Weighted Anderson clusters for a spin-½ Heisenberg strip with four sites and two triangles per cell

Each cell n ∈ ℤ has spins aₙ, bₙ, cₙ and dₙ of length ½ (ħ = 1), and

H = Σₙ [aₙ·bₙ + bₙ·dₙ + aₙ·cₙ + cₙ·dₙ + bₙ·cₙ + bₙ·bₙ₊₁].

Bound the ground-state energy per cell, e, by sharing each coupling among its copies in a finite cluster, equally and then optimally.

Gaps come from the printed, rounded bounds.

If the translates of K add up to H, then e is at least K's lowest level. All bounds are verified and rounded outwards. On the consecutive sites a₁, b₁, c₁, d₁, a₂, b₂ (written a₁…b₂), equal shares give

K = (1/2) (a₁·b₁ + a₂·b₂) + b₁·d₁ + a₁·c₁ + c₁·d₁ + b₁·c₁ + b₁·b₂.

The sectors of K begin at −2.1292 for total spin 0 (5 multiplets), −1.859 for 1 (9), −0.774 for 2 (5) and 1.5 for 3 (1). So e ≥ −2.130.

The lowest multiplet has ⟨a₁·b₁⟩ = −0.20 and ⟨a₂·b₂⟩ = −0.57. To first order, moving part of a positive coupling to a copy with a higher mean raises the level. Optimizing and rounding gives

K = a₁·b₁ + b₁·d₁ + a₁·c₁ + c₁·d₁ + b₁·c₁ + b₁·b₂.

The sectors of K begin at −2 for total spin 0, −2 for 1, −1 for 2 and 1.5 for 3. So e ≥ −2. These shares leave a₂ out altogether.

Matrix-product states of bond dimension χ give e ≤ −1.609 (χ = 2), −1.814 (χ = 4), −1.857 (χ = 8) and −1.859 (χ = 16 to 48). For 12 of the 29 clusters tried, picked by their results, the table has the lower bound with equal shares, that level's total spin, and the bound with optimized shares. A gap is the distance to −1.859 as a fraction of |e| ≈ 1.859.

cluster | spins | states | equal shares | total spin | gap | optimized | gap | time
a₁…b₂ | 6 | 64 | −2.130 | 0 | 15% | −2 | 7.6% | 0.02 s
a₁…c₂ | 7 | 128 | −2.078 | ½ | 12% | −2 | 7.6% | 0.05 s
a₁…d₂ | 8 | 256 | −2 | 0 | 7.6% | −2 | 7.6% | 0.02 s
b₁…b₃ | 9 | 512 | −2.111 | ½ | 14% | −1.889 | 1.6% | 0.1 s
a₁…b₃ | 10 | 1024 | −2.005 | 0 | 7.9% | −1.884 | 1.3% | 0.3 s
a₁…c₃ | 11 | 2048 | −1.955 | ½ | 5.2% | −1.884 | 1.3% | 0.6 s
b₁…d₃ | 11 | 2048 | −1.955 | ½ | 5.2% | −1.884 | 1.3% | 0.6 s
c₁…a₄ | 11 | 2048 | −2.108 | ½ | 13% | −2.00001 | 7.6% | 0.4 s
d₁…b₄ | 11 | 2048 | −2.005 | ½ | 7.9% | −1.884 | 1.3% | 0.4 s
a₁…d₃ | 12 | 4096 | −1.921 | 0 | 3.3% | −1.884 | 1.3% | 1 s
b₁…b₄ | 13 | 8192 | −2.013 | ½ | 8.3% | −1.878 | 1.0% | 1 s
a₁…b₄ | 14 | 16384 | −1.96001 | 0 | 5.4% | −1.872 | 0.70% | 4 s

So −1.872 ≤ e ≤ −1.859. The lower bound comes from the row a₁…b₄, whose shares are listed below. Optimized, b₁…b₃ already beats the −1.921 of twelve spins with equal shares. The cluster c₁…a₄, which cuts b₁·d₁, a₁·c₁, b₁·c₁, b₁·b₂ on the left and a₄·b₄, a₄·c₄, b₃·b₄ on the right, leaves an optimized gap of 0.14101, which is 5.6 times the 0.025 of a₁…c₃, which cuts b₀·b₁ on the left and b₃·d₃, c₃·d₃, b₃·b₄ on the right.

On a₁…b₄, the rounded shares below, listed from left to right, prove e ≥ −1.872. At the optimum, some state of the lowest level gives all copies of a term one mean. The means are uncertified.

term | copies' means at equal shares | new shares | common mean at the optimum | trial state
aₙ·bₙ | −0.35, −0.32, −0.31, −0.65 | 0.06, 0.51, 0.43, 0 | −0.406 | −0.425
bₙ·dₙ | −0.52, −0.47, −0.46 | 0.06, 0.51, 0.43 | −0.406 | −0.425
aₙ·cₙ | −0.59, −0.58, −0.58 | 0.14, 0.5, 0.36 | −0.500 | −0.500
cₙ·dₙ | −0.40, −0.41, −0.41 | 0.14, 0.5, 0.36 | −0.500 | −0.500
bₙ·cₙ | 0.21, 0.19, 0.18 | 0.06, 0.51, 0.43 | 0.203 | 0.212
bₙ·bₙ₊₁ | −0.28, −0.25, −0.30 | 0.29, 0.49, 0.22 | −0.262 | −0.222

Periodic rings have the uncertified energies per cell −1.8333 for 3 cells (above [−1.872, −1.859]) and −1.8668 for 4 (inside).

With coupling J on bₙ·bₙ₊₁, the cluster a₁…b₂ has these rounded best shares. The upper bounds use χ ≤ 16.

J | equal-share bound | shares of aₙ·bₙ | e ≥ | e ≤
0.25 | −1.944 | 1, 0 | −1.7632 | −1.7562
0.5 | −1.978 | 1, 0 | −1.809 | −1.776
1.5 | −2.378 | 1, 0 | −2.287 | −1.992
2 | −2.682 | 1, 0 | −2.617 | −2.157